Random isotopes in a harmonic comb: the zero-point energy

Atoms of mass 1 on the infinite comb (a backbone of A sites, each with one B site hanging from it) have one displacement x each. An A site (1/2 of all) has 2 backbone bonds and 1 tooth bond, and a B site has 1 tooth bond. A bond costs ½K(x_i − x_j)², with K = 1 (backbone) and 1 (tooth), and each site has a tether x². Independently, with probability 1/2, each A atom has its mass multiplied by 1/9.
Bound the quantum ground-state energy per atom, e, with ħ = 1.

Bounds and ranges, including those in percent, are rounded outwards (lower ends down, upper ends up). Gaps and other percentages come from the printed bounds.

Let ξ = 1 or 9 be the factor on an A atom's inverse mass, so that ξ_k = ⟨ξᵏ⟩ = 5, 41, 365, 3281. With D the force-constant matrix in mass-weighted coordinates, e = ½ tr √D per atom. This is 0.977380 to 0.977381 if every ξ = 1, and 2.079990 to 2.079991 if every ξ = 9. It is jointly concave in the ξ's and, as a trace norm, jointly convex in their square roots. By Jensen's inequality, the uniform crystal with ξ = 5 gives e ≤ 1.659, and that with ξ = 4 = ⟨√ξ⟩² gives e ≥ 1.528. With Φ the force constants, D has the spectrum of D′ = √Φ M⁻¹ √Φ, which is linear in the ξ's. Raising one ξ lowers D′^(−1/2), and with it the slope of e in any other, so e is also concave in the probability. Two pure domains thus give e ≥ 1/2 × 0.977380 + 1/2 × 2.079990 ≥ 1.528.

At most μ₀ = 1 mode per atom can have ω > 0. The moments μ_k = tr Dᵏ per atom are sums over closed walks on the atoms. Staying has the weight 5/m on A and 3/m on B, and stepping along a bond −K/m. Using one A atom j times brings a factor ξ_j:
μ₁ = 3/2 + (5/2)ξ₁ = 14
μ₂ = 9/2 + ξ₁ + (25/2)ξ₂ + ξ₁² = 547
μ₃ = 27/2 + (9/2)ξ₁ + (15/2)ξ₂ + (125/2)ξ₃ + 15ξ₁ξ₂ = 26231
μ₄ = 81/2 + 18ξ₁ + 31ξ₂ + 50ξ₃ + 4ξ₁ξ₂ + (625/2)ξ₄ + 100ξ₁ξ₃ + 51ξ₂² + 2ξ₁²ξ₂ = 1316065

Now 2e sums ω over the modes, and μ_k sums ω²ᵏ. By Hölder's inequality, e ≤ ½√(μ₀μ₁) ≤ 1.8709 and e ≥ ½√(μ₁³/μ₂) ≥ 1.1198. Polynomials that are nonnegative for ω ≥ 0 and have no odd power beyond ω, summed over the modes, do better:
(ω − 2)²(ω − 7)²(ω² + 18ω + 95) = ω⁶ − 120ω⁴ + 6015ω² − 20412ω + 18620 ≥ 0, so 40824e ≤ 18620μ₀ + 6015μ₁ − 120μ₂ + μ₃, or e ≤ 1.5536.
ω(ω − 3)²(ω − 7)²(121ω³ + 2420ω² + 16741ω + 42000) = 121ω⁸ − 14477ω⁶ + 574183ω⁴ − 10257219ω² + 18522000ω ≥ 0, so 37044000e ≥ 10257219μ₁ − 574183μ₂ + 14477μ₃ − 121μ₄, or e ≥ 1.3504.

Such polynomials with n double roots need the moments up to μ_2n, and the best roots are Gauss nodes. The moments are exact, from an expansion in the fluctuations of ξ with the listed number of terms.
n | μ_2n/μ_(2n−1) | terms | e ≥ | e ≤ | gap/upper bound | seconds from n − 1 to n
2 | 50.2 | 145 | 1.3536 | 1.5536 | 13% | 0.002
3 | 52.6 | 434 | 1.4946 | 1.5357 | 2.7% | 0.002
4 | 54.4 | 1134 | 1.5125 | 1.5329 | 1.3% | 0.003
5 | 55.6 | 2682 | 1.5206 | 1.5307 | 0.66% | 0.005
6 | 56.6 | 6078 | 1.52872 | 1.53029 | 0.10% | 0.009
8 | 57.9 | 28240 | 1.52984 | 1.53022 | 0.025% | 0.04
10 | 58.6 | 122504 | 1.530164 | 1.530200 | 0.0024% | 0.2
12 | 59.2 | 512480 | 1.530188 | 1.530198 | 0.00065% | 0.9
In all, 1.530188 ≤ e ≤ 1.530198.

The random mixture lies 0.098% to 0.099% above two pure domains, so zero-point motion strictly favours demixing. At other probabilities, with n = 13:
probability | μ₁ | μ₂ | e ≥ | e ≤ | excess over domains
0.1 | 6 | 122.04 | 1.088181 | 1.088183 | 0.049% to 0.050%
0.25 | 9 | 279 | 1.254159 | 1.254163 | 0.089% to 0.091%
0.75 | 19 | 823 | 1.805473 | 1.805476 | 0.062% to 0.064%
0.9 | 22 | 992.44 | 1.970275 | 1.970277 | 0.027% to 0.028%